Effective mass along ∇z from the ground state's density, in a tetragonal lattice with space group P4̄c2

In the infinite continuum, H = −∇² + (∇²√ρ)/√ρ has ground state √ρ, where

ρ = 1 − 0.2 C₁ − 0.8 C₂ + 0.3 C₃
C₁ = cos x + cos y
C₂ = sin x sin y sin z
C₃ = cos x sin 2z − cos y sin 2z

The coordinates are the phases of the reciprocal basis vectors, in which ∇² = ∂x² + ∂y² + 0.75∂z². For small k along ∇z the lowest band is φ|k|². Bound φ = m/m*, which is also a mean-field condensate's superfluid fraction at this density.

Bounds are rounded outwards (lower ones down, upper ones up). Percentages come from the printed numbers.

For periodic u, the state √ρ exp(iκ(z + u)) has energy κ²J, where J = ⟨ρ|∇(z + u)|²⟩ is a mean over the cell. The best u is exact to order κ², so φ = min J/0.75. Subdividing the cell proves 0.14 ≤ ρ ≤ 1.86, so φ ≥ 0.14. By Cauchy–Schwarz, any conserved current also gives a lower bound. A uniform one gives φ ≥ 1/⟨1/ρ⟩ ≥ 0.78, and straight streamlines (Leggett) the mean of each line's harmonic mean, φ ≥ 0.84. At fixed z, ρ averages to 1, so no u(z) improves on φ ≤ 1.

Any u has a residual r = ∇·ρ∇(z + u), and correcting it would lower J by exactly ⟨r (−∇·ρ∇)⁻¹ r⟩. Replacing ρ there by its extremes puts the minimum between J − R/0.14 and J − R/1.86, where R = ⟨r (−∇²)⁻¹ r⟩. These twelve waves are needed, with −∇²f = tf:

wave | t | mean square
f₁ = sin x sin y cos z | 2.75 | 1/8
f₂ = cos x cos 2z − cos y cos 2z | 4 | 1/2
f₃ = sin 2z | 3 | 1/2
f₄ = sin 2x sin y cos z + sin x sin 2y cos z | 5.75 | 1/4
f₅ = sin 2x sin y sin z − sin x sin 2y sin z | 5.75 | 1/4
f₆ = cos 2x cos 2z − cos 2y cos 2z | 7 | 1/2
f₇ = cos 2x sin 2z + cos 2y sin 2z | 7 | 1/2
f₈ = cos 2x cos 2y sin 2z | 11 | 1/8
f₉ = sin 2x sin y sin 3z − sin x sin 2y sin 3z | 11.75 | 1/4
f₁₀ = sin 4z | 12 | 1/2
f₁₁ = cos x cos y sin 4z | 14 | 1/8
f₁₂ = cos 2x sin 4z + cos 2y sin 4z | 16 | 1/2

∇z·∇C₁ = 0, ∇z·∇C₂ = 0.75 f₁ and ∇z·∇C₃ = 1.5 f₂. So u = 0 has r = −0.6 f₁ + 0.45 f₂ and R = 0.6²×(1/8)/2.75 + 0.45²×(1/2)/4 ≈ 0.04168, giving 0.603 ≤ φ ≤ 0.971, which gains nothing from below. Next vary u in f₁ and f₂.

−∇·(C₁∇f₁) = (15/8) f₄
−∇·(C₂∇f₁) = (3/16) f₃ − (7/16) f₇ + (11/16) f₈
−∇·(C₃∇f₁) = (9/16) f₅ + (21/16) f₉
−∇·(C₁∇f₂) = (5/2) f₆
−∇·(C₂∇f₂) = −(7/8) f₅ + (13/8) f₉
−∇·(C₃∇f₂) = 3 f₁₀ − 7 f₁₁ + 2 f₁₂

With coefficients c₁ and c₂, J = 0.75 + 0.15 c₁ − 0.45 c₂ + 0.34375 c₁² + 2 c₂². Near its minimum, u = −0.22 f₁ + 0.11 f₂ has J ≈ 0.70834 and
r = 0.005 f₁ + 0.01 f₂ − 0.033 f₃ − 0.0825 f₄ − 0.039875 f₅ + 0.055 f₆ + 0.077 f₇ − 0.121 f₈ + 0.229625 f₉ − 0.099 f₁₀ + 0.231 f₁₁ − 0.066 f₁₂.
Then R ≈ 0.00351 (its largest parts being 32% from f₉, 14% from f₁₁ and 12% from f₇), so 0.911 ≤ φ ≤ 0.942. The best u has the symmetry of ∇z·∇ρ, and all such waves up to a cutoff give:

symmetrized waves in u | J/0.75 ≤ | φ ≥ | φ ≤ | width/(1 − φ) | time
6 with t ≤ 4 | 0.945 | 0.911 | 0.942 | 50% | 1 ms
14 with t ≤ 8 | 0.943 | 0.918 | 0.941 | 37% | 4 ms
31 with t ≤ 13 | 0.9400 | 0.9304 | 0.9393 | 14% | 14 ms
70 with t ≤ 23.75 | 0.9386 | 0.9364 | 0.9385 | 3.4% | 2 ms
155 with t ≤ 40 | 0.93821 | 0.93788 | 0.93819 | 0.50% | 8 ms
344 with t ≤ 68 | 0.938144 | 0.938104 | 0.938141 | 0.060% | 22 ms
512 with t ≤ 89 | 0.9381363 | 0.9381273 | 0.9381356 | 0.013% | 40 ms

So 1.0659439 ≤ m*/m ≤ 1.0659535. Second order in ρ − 1 gives 1 − 0.04168/0.75, which is provably too high, by about 10% of 1 − φ. Along ∇x, φ lies in [0.9390, 0.9391], so that direction is lighter.

Changing the modulation gives:

ρ | second order | certified φ
1 − 0.1 C₁ − 0.4 C₂ + 0.15 C₃ | 0.9861 | [0.9857, 0.9858]
1 − 0.8 C₂ + 0.3 C₃ | 0.9444 | [0.9392, 0.9393]
1 − 0.2 C₁ + 0.3 C₃ | 0.9663 | [0.9642, 0.9643]
1 − 0.2 C₁ − 0.8 C₂ | 0.9782 | [0.9764, 0.9765]